Two spin-½ fermions in a triple well, in one dimension

Two spin-½ fermions (ħ = m = 1) move in the continuum on the whole line, in the potential v(x) = −4.5 exp(−(x + 3)²) − 4 exp(−x²) − 4 exp(−(x − 3)²). They have the Rydberg-dressed repulsion w(r) = 1/[1 + r⁶]. E is the lowest singlet, and E′ the lowest triplet.

Bounds, including those on v and orbital energies, are rounded outwards (lower ones down, upper ones up). Gaps come from the printed numbers.

Cutting the line at ±7 with Neumann conditions can only lower E, and v ≥ −0.001 outside. With one or two particles out there, their repulsion dropped and the rest bounded as below, the energy is at least −3.199 − 0.001 = −3.200 or −2 × 0.001 = −0.002. So a lower bound for |x| < 7 holds on the whole line, up to −3.200.

Inside the cuts, orbitals 1 to 3 have energies of at least −3.199, −2.819, −2.759. Dropping w gives E ≥ −2 × 3.199 = −6.398.

A preliminary trial state gives E ≤ −6.01. Bazley's inequality w ≥ P[P(w + c)⁻¹P]⁻¹P − c holds for any projection P and shift c > 0. If P keeps the orbital products with energy under the cutoff −6.01 + c, all others stay at or above −6.01, and a finite matrix gives the bound. For the orbitals (1,1) alone, ⟨w⟩ ≈ 0.835 would become 1/1.770 − 0.05 ≈ 0.515 at c = 0.05. The cutoff −5.96 keeps (1,1) and (1,2), where 1/(w + 0.05) ≈ [[1.770, −1.186], [−1.186, 18.971]]. From unrounded entries and orbital energies, H becomes [[−5.857, 0.037], [0.037, −6.011]], which gives −6.020. The final trial state's main configurations in the first eight orbitals have these uncertified weights.
orbitals | energy | in that matrix's lowest state | in the final trial state
(1,2) | −3.199 − 2.819 = −6.018 | 0.9512 | 0.9774
(1,1) | −2 × 3.199 = −6.398 | 0.0488 | 0.0187
(1,3) | −3.199 − 2.759 = −5.958 | left out | 0.0019
(2,2) | −2 × 2.819 = −5.638 | left out | 0.0008
(2,3) | −2.819 − 2.759 = −5.578 | left out | 0.0008
(3,3) | −2 × 2.759 = −5.518 | left out | 0.0003
all others | – | under 0.0005 | 0.0001

Rayleigh–Ritz with walls at ±7 gives upper bounds, and gaps are relative to w's effect, 0.384.
c | cutoff | Neumann states | lower | upper | gap | time
0.05 | −5.96 | 2 | −6.0199 | −6.0109 | 2.3% | 80 ms
1.5 | −4.51 | 6 | −6.01455 | −6.01357 | 0.26% | 80 ms
3 | −3.01 | 17 | −6.01427 | −6.01395 | 0.083% | 70 ms
5 | −1.01 | 42 | −6.014190 | −6.014143 | 0.012% | 80 ms
10 | 3.99 | 126 | −6.014175 | −6.014159 | 0.0042% | 0.12 s
So −6.014175 ≤ E ≤ −6.014159. The trial state has ⟨w⟩ ≈ 0.00813 and largest natural occupations 1.155, 0.844, 0.001, under 0.001, with 1.00, 0.54 and 0.46 particles nearest to x = −3, 0 and 3.

The same method encloses the other state.
state | bound without w (inside the cuts) | main orbitals and weight | lower | upper | minus E
lowest triplet | −6.018 | (1,2), 99% | −6.0119285 | −6.0119207 | [0.0022305, 0.0022543]

Other repulsions give:
w | E | E′ − E
0.1/[1 + r⁶] | [−6.31381, −6.31379] | [0.29780, 0.29783]
0.25/[1 + r⁶] | [−6.19145, −6.19143] | [0.17619, 0.17622]
0.5/[1 + r⁶] | [−6.03274, −6.03273] | [0.01867, 0.01870]
1.5/[1 + r⁶] | [−6.01117, −6.01116] | [0.00108, 0.00111]